A lower bound worked in full for HCCCHNH with C1–N at 1.9 Å, (4e, 4o)

The model geometry is planar Cs, with these bond lengths in Å: C1–N 1.28; C1–C2 1.42; C2–C3 1.20; N–H1 1.02; C1–H2 1.07; C3–H3 1.05. Angles: C1–C2–C3 180°, C2–C3–H3 180°, C2–C1–N 124°, H2–C1–N 117°, H1–N–C1 116°. Dihedral: C2–C1–N–H1 0°. From there C1–N is set to 1.9 Å, the pieces moving rigidly. H is the Coulomb Hamiltonian of 4 electrons in the 4 natural orbitals of a ¹A′ CASSCF/cc-pVDZ solution, with 12 inner orbitals (11 a′, 1 a″) kept full.

Orbitals (Cs labels; main atomic weights):
1 (a′): σ(C1–N); N 2p 52%, C1 2p 34%
2 (a″): π(C1–N); N 2p 53%, C1 2p 41%
3 (a″): π*(C1–N); C1 2p 48%, N 2p 46%
4 (a′): σ*(C1–N); N 2p 43%, C1 2p 33%

With E_pq = Σ_σ a†_pσ a_qσ, and leaving out the constant energy of the nuclei and inner orbitals, H = Σ h_pq E_pq + ½ Σ (pq|rs)(E_pq E_rs − δ_qr E_ps). The integrals below, rounded to whole millihartrees (mEh), define this finite model, whose lower bounds say nothing about the continuum. Those not related to them by permutation symmetry are zero.
h₁₁ = −1862, h₂₂ = −1569, h₃₃ = −1474, h₄₄ = −1546, h₁₄ = −87, h₂₃ = 165
(11|11) = 534, (22|22) = 418, (33|33) = 438, (44|44) = 576, (11|22) = 427, (11|33) = 427, (11|44) = 542, (22|33) = 423, (22|44) = 446, (33|44) = 454
(12|12) = 27, (13|13) = 17, (14|14) = 181, (23|23) = 178, (24|24) = 24, (34|34) = 29
(11|14) = 23, (11|23) = −48, (12|13) = 2, (12|24) = −1, (12|34) = −26, (13|24) = −19, (13|34) = −3, (14|22) = 33, (14|23) = −145, (14|33) = 20, (14|44) = 27, (22|23) = −58, (23|33) = −39, (23|44) = −47, (24|34) = 2

Enclose its lowest singlet energy E by a trial state and a certificate short enough to check.

Energy bounds are rounded outwards (lower ones down, upper ones up), and floors on eigenvalues and the certificate's constant are rounded down. Gaps come from the printed energies.

The determinant Φ with occupations |2200⟩ has E₀ = 2h₁₁ + 2h₂₂ + (11|11) + (22|22) + 4(11|22) − 2(12|12) = −4256. These orthogonal functions have its spin:
E₃₂²Φ/2, with coupling to Φ (23|23) = 178, lies −2h₂₂ + 2h₃₃ − (22|22) + (33|33) − 4(11|22) + 4(11|33) + 2(12|12) − 2(13|13) = 230 above it
E₄₁²Φ/2, with coupling to Φ (14|14) = 181, lies −2h₁₁ + 2h₄₄ − (11|11) + (44|44) − 4(11|22) + 4(22|44) + 2(12|12) − 2(24|24) = 756 above it
E₃₁²E₄₂²Φ/4, with coupling to Φ 0
E₃₂E₄₁Φ, with squared norm 4 and coupling to Φ −2(13|24) + 4(14|23) = −542
On Φ and these, H − E₀ has the lower triangle [0; 178, 230; 181, 0, 756; 0, 181, 178, 988; −542, −528, −528, −542, 3338]. The coefficients 1, −0.43, −0.18, 0.13, 0.07 give E ≤ −4256 − 187.3846/1.2538 ≤ −4405.45. Full CI, which is numerically exact, gives E ≤ −4414.994, so the correlation energy E₀ − E is 158.994 mEh.

On 4 electrons, H is a sum over pairs of K = (h + h′)/3 + v, where h and h′ act on the pair's two electrons and v is their repulsion. A singlet has on average 3 singlet and 3 triplet pairs. Each costs at least K's lowest eigenvalue for its spin (the D condition). The normalized pair 11 has 2×(−1862)/3 + 534 = −707.3, and 12 has (−1862 − 1569)/3 + 427 ± 27. Here are K's blocks, as rounded lower triangles, each with a floor on its eigenvalues that was proved by exact elimination.
Singlet 11, 14, 22, 23, 33, 44: [−707.3; −8.5, −413.0; 27.0, −1.4, −628.0; 2.8, −45.0, −4.2, −413.3; 17.0, −4.2, 178.0, 22.6, −544.7; 181.0, −2.8, 24.0, 2.8, 29.0, −454.7] ≥ −804.5
Singlet 12, 13, 24, 34: [−689.7; 9.0, −668.0; 3.0, −171.0, −568.3; −164.0, −12.0, 10.0, −523.7] ≥ −800.0
Triplet 12, 13, 24, 34: [−743.7; 5.0, −702.0; −5.0, 119.0, −616.3; 126.0, 6.0, 6.0, −581.7] ≥ −813.7
Triplet 14, 23: [−775.0; −7.0, −769.3] ≥ −779.8
So E ≥ −3×804.5 − 3×813.7 = −4854.6, a gap of 276% of the correlation energy.

Holes give the Q condition. The full shell has the Fock elements F₁₁ = −1862 + 534 + 2×427 − 27 + 2×427 − 17 + 2×542 − 181 = 1239, F₂₂ = −1569 + 418 + 2×427 − 27 + 2×423 − 178 + 2×446 − 24 = 1212, F₃₃ = −1474 + 438 + 2×427 − 17 + 2×423 − 178 + 2×454 − 29 = 1348, F₄₄ = −1546 + 576 + 2×542 − 181 + 2×446 − 24 + 2×454 − 29 = 1680, F₁₄ = 73 and F₂₃ = −126, and the energy tr(h + F) = −972. Its 4 holes have −F for h and the same repulsion, and form 3 singlet and 3 triplet pairs.
Singlet 11, 14, 22, 23, 33, 44: [−292.0; −1.9, −250.0; 27.0, −1.4, −390.0; 2.8, −45.0, −22.6, −252.3; 17.0, −4.2, 178.0, 4.2, −460.7; 181.0, 3.8, 24.0, 2.8, 29.0, −544.0] ≥ −641.4
Singlet 12, 13, 24, 34: [−363.0; −4.0, −418.3; 7.7, −171.0, −494.0; −164.0, −7.3, −3.0, −526.3] ≥ −634.2
Triplet 12, 13, 24, 34: [−417.0; −8.0, −452.3; −9.7, 119.0, −542.0; 126.0, 1.3, −7.0, −584.3] ≥ −652.6
Triplet 14, 23: [−612.0; −7.0, −608.3] ≥ −617.5
So E ≥ −972 − 3×641.4 − 3×652.6 = −4854.0, a gap of 276%.

Subtracting squares first does better. Let γ_pq = ⟨E_pq⟩ and Γ_pq,rs = Σ_στ ⟨a†_pσ a†_qτ a_sτ a_rσ⟩ = Γ_qp,sr = Γ_rs,pq in a real state, so that ⟨H⟩ = Σ h_pq γ_pq + ½ Σ (pr|qs) Γ_pq,rs. ‖B‖² is ⟨B†B⟩ summed over any spin components, P†_pq = a†_p↑a†_q↓ + a†_q↑a†_p↓ (one term if p = q), and σ_pq = a†_p σ a_q with Pauli's matrices.
s₁ = ‖E₁₄ − 0.63E₂₃ − 0.47E₃₂ + 0.3E₄₁‖² = 0.09γ₁₁ + 0.2209γ₂₂ + 0.3969γ₃₃ + γ₄₄ + 1.09Γ₁₄,₄₁ + 0.6178Γ₂₃,₃₂ + 0.6Γ₁₁,₄₄ − 1.318Γ₁₂,₄₃ − 1.542Γ₁₃,₄₂ + 0.5922Γ₂₂,₃₃
s₂ = ‖E₁₂ − 0.59E₄₃‖² = γ₂₂ + 0.3481γ₃₃ + Γ₁₂,₂₁ + 0.3481Γ₃₄,₄₃ − 1.18Γ₁₃,₂₄
s₃ = ‖σ₁₄ − 0.24σ₄₁ − 0.18σ₂₃ + 0.16σ₃₂‖² = 0.1728γ₁₁ + 0.0768γ₂₂ + 0.0972γ₃₃ + 3γ₄₄ − 2.1152Γ₁₄,₁₄ − 1.0576Γ₁₄,₄₁ − 0.116Γ₂₃,₂₃ − 0.058Γ₂₃,₃₂ + 1.44Γ₁₁,₄₄ − 0.8128Γ₁₂,₃₄ − 0.4064Γ₁₂,₄₃ + 0.8736Γ₁₃,₂₄ + 0.4368Γ₁₃,₄₂ + 0.1728Γ₂₂,₃₃
s₄ = ‖P†₂₂ + 0.43P†₃₃ + 0.41P†₁₁ + 0.18P†₄₄‖² = 1.3854 − 0.1681γ₁₁ − γ₂₂ − 0.1849γ₃₃ − 0.0324γ₄₄ + 0.08405Γ₁₁,₁₁ + 0.5Γ₂₂,₂₂ + 0.09245Γ₃₃,₃₃ + 0.0162Γ₄₄,₄₄ + 0.41Γ₁₁,₂₂ + 0.1763Γ₁₁,₃₃ + 0.0738Γ₁₁,₄₄ + 0.43Γ₂₂,₃₃ + 0.18Γ₂₂,₄₄ + 0.0774Γ₃₃,₄₄
s₅ = ‖P†₁₁ − 0.77P†₁₄ + 0.43P†₄₄‖² = 2.3707 − 1.5929γ₁₁ − 0.7778γ₄₄ + 2.2022γ₁₄ + 0.5Γ₁₁,₁₁ + 0.5929Γ₁₄,₁₄ + 0.5929Γ₁₄,₄₁ + 0.09245Γ₄₄,₄₄ − 1.54Γ₁₁,₁₄ + 0.43Γ₁₁,₄₄ − 0.6622Γ₁₄,₄₄
s₆ = ‖σ₁₁ + σ₂₂‖² = 3γ₁₁ + 3γ₂₂ − 3Γ₁₁,₁₁ − 2Γ₁₂,₁₂ − 4Γ₁₂,₂₁ − 3Γ₂₂,₂₂
s₇ = ‖E₃₃ + 0.98E₂₂ − 0.98E₁₁ − 0.9E₄₄‖² = 0.9604γ₁₁ + 0.9604γ₂₂ + γ₃₃ + 0.81γ₄₄ + 0.9604Γ₁₁,₁₁ − 1.9208Γ₁₂,₁₂ − 1.96Γ₁₃,₁₃ + 1.764Γ₁₄,₁₄ + 0.9604Γ₂₂,₂₂ + 1.96Γ₂₃,₂₃ − 1.764Γ₂₄,₂₄ + Γ₃₃,₃₃ − 1.8Γ₃₄,₃₄ + 0.81Γ₄₄,₄₄
s₈ = ‖P†₂₃ − 0.67P†₂₂‖² = 2.4489 − 1.4489γ₂₂ − γ₃₃ + 1.34γ₂₃ + 0.22445Γ₂₂,₂₂ + Γ₂₃,₂₃ + Γ₂₃,₃₂ − 1.34Γ₂₂,₂₃

In ⟨H⟩ − 196s₁ − 63.8s₂ − 35s₃ − 58s₄ − 11.7s₅ − 13.4s₆ − 10s₇ − 17.6s₈, these coefficients change:
constant: −1.3854×58 − 2.3707×11.7 − 2.4489×17.6 ≥ −151.2
γ₁₁: −1862 − 0.09×196 − 0.1728×35 + 0.1681×58 + 1.5929×11.7 − 3×13.4 − 0.9604×10 ≈ −1907.11
γ₂₂: −1569 − 0.2209×196 − 63.8 − 0.0768×35 + 58 − 3×13.4 − 0.9604×10 + 1.4489×17.6 ≈ −1645.09
γ₃₃: −1474 − 0.3969×196 − 0.3481×63.8 − 0.0972×35 + 0.1849×58 − 10 + 17.6 ≈ −1559.08
γ₄₄: −1546 − 196 − 3×35 + 0.0324×58 + 0.7778×11.7 − 0.81×10 ≈ −1844.12
γ₁₄: −174 − 2.2022×11.7 ≈ −199.77
γ₂₃: 330 − 1.34×17.6 ≈ 306.42
Γ₁₁,₁₁: 267 − 0.08405×58 − 0.5×11.7 + 3×13.4 − 0.9604×10 ≈ 286.87
Γ₁₂,₁₂: 427 + 2×13.4 + 1.9208×10 ≈ 473.01
Γ₁₂,₂₁: 27 − 63.8 + 4×13.4 = 16.8
Γ₁₃,₁₃: 427 + 1.96×10 = 446.6
Γ₁₄,₁₄: 542 + 2.1152×35 − 0.5929×11.7 − 1.764×10 ≈ 591.46
Γ₁₄,₄₁: 181 − 1.09×196 + 1.0576×35 − 0.5929×11.7 ≈ −2.56
Γ₂₂,₂₂: 209 − 0.5×58 + 3×13.4 − 0.9604×10 − 0.22445×17.6 ≈ 206.65
Γ₂₃,₂₃: 423 + 0.116×35 − 1.96×10 − 17.6 = 389.86
Γ₂₃,₃₂: 178 − 0.6178×196 + 0.058×35 − 17.6 ≈ 41.34
Γ₂₄,₂₄: 446 + 1.764×10 = 463.64
Γ₃₃,₃₃: 219 − 0.09245×58 − 10 ≈ 203.64
Γ₃₄,₃₄: 454 + 1.8×10 = 472
Γ₃₄,₄₃: 29 − 0.3481×63.8 ≈ 6.79
Γ₄₄,₄₄: 288 − 0.0162×58 − 0.09245×11.7 − 0.81×10 ≈ 277.88
Γ₁₁,₁₄: 46 + 1.54×11.7 ≈ 64.02
Γ₁₁,₂₂: 27 − 0.41×58 = 3.22
Γ₁₁,₃₃: 17 − 0.1763×58 ≈ 6.77
Γ₁₁,₄₄: 181 − 0.6×196 − 1.44×35 − 0.0738×58 − 0.43×11.7 ≈ 3.69
Γ₁₂,₃₄: −38 + 0.8128×35 ≈ −9.55
Γ₁₂,₄₃: −290 + 1.318×196 + 0.4064×35 ≈ −17.45
Γ₁₃,₂₄: −52 + 1.18×63.8 − 0.8736×35 ≈ −7.29
Γ₁₃,₄₂: −290 + 1.542×196 − 0.4368×35 ≈ −3.06
Γ₁₄,₄₄: 54 + 0.6622×11.7 ≈ 61.75
Γ₂₂,₂₃: −116 + 1.34×17.6 ≈ −92.42
Γ₂₂,₃₃: 178 − 0.5922×196 − 0.1728×35 − 0.43×58 ≈ 30.94
Γ₂₂,₄₄: 24 − 0.18×58 = 13.56
Γ₃₃,₄₄: 29 − 0.0774×58 ≈ 24.51
Sharing each, unrounded, among its equal moments gives new integrals, and a new K.
Singlet 11, 14, 22, 23, 33, 44: [−697.66; −1.82, −661.51; 3.22, −1.41, −683.43; 2.83, −45.00, 6.87, −636.85; 6.77, −4.24, 30.94, 17.07, −632.11; 3.69, −3.42, 13.56, 2.83, 24.51, −673.66] ≥ −698.51
Singlet 12, 13, 24, 34: [−694.26; 5.07, −691.79; −1.29, −5.17, −675.43; −13.50, −16.29, 6.07, −655.61] ≥ −698.53
Triplet 12, 13, 24, 34: [−727.86; 1.07, −725.79; −0.71, −2.12, −723.43; 3.95, 10.29, 2.07, −669.19] ≥ −728.75
Triplet 14, 23: [−656.39; −7.00, −719.54] ≥ −720.31
So E ≥ −151.2 − 3×698.53 − 3×728.75 = −4433.04, a gap of 11%, and with the short trial state −4433.04 ≤ E ≤ −4405.45.

What each square buys, with the weights optimized afresh each time:
square | E ≥ with those up to it | E ≥ with all but it
s₁ | −4540.9 | −4814
s₂ | −4503.8 | −4505.1
s₃ | −4490.3 | −4480.0
s₄ | −4479.4 | −4468.8
s₅ | −4471.6 | −4444.1
s₆ | −4462.8 | −4471.3
s₇ | −4445.8 | −4459.9
s₈ | −4431.5 | −4445.8

A semidefinite program over all squares of aa, a†a† and a†a (DQG) certifies −4422.28 (a gap of 4.6%, in 0.02 s). Adding T1 and T2′, the sums of two squares of cubic operators whose three-electron terms cancel, gives −4415.932 (a gap of 0.59%, in 0.05 s).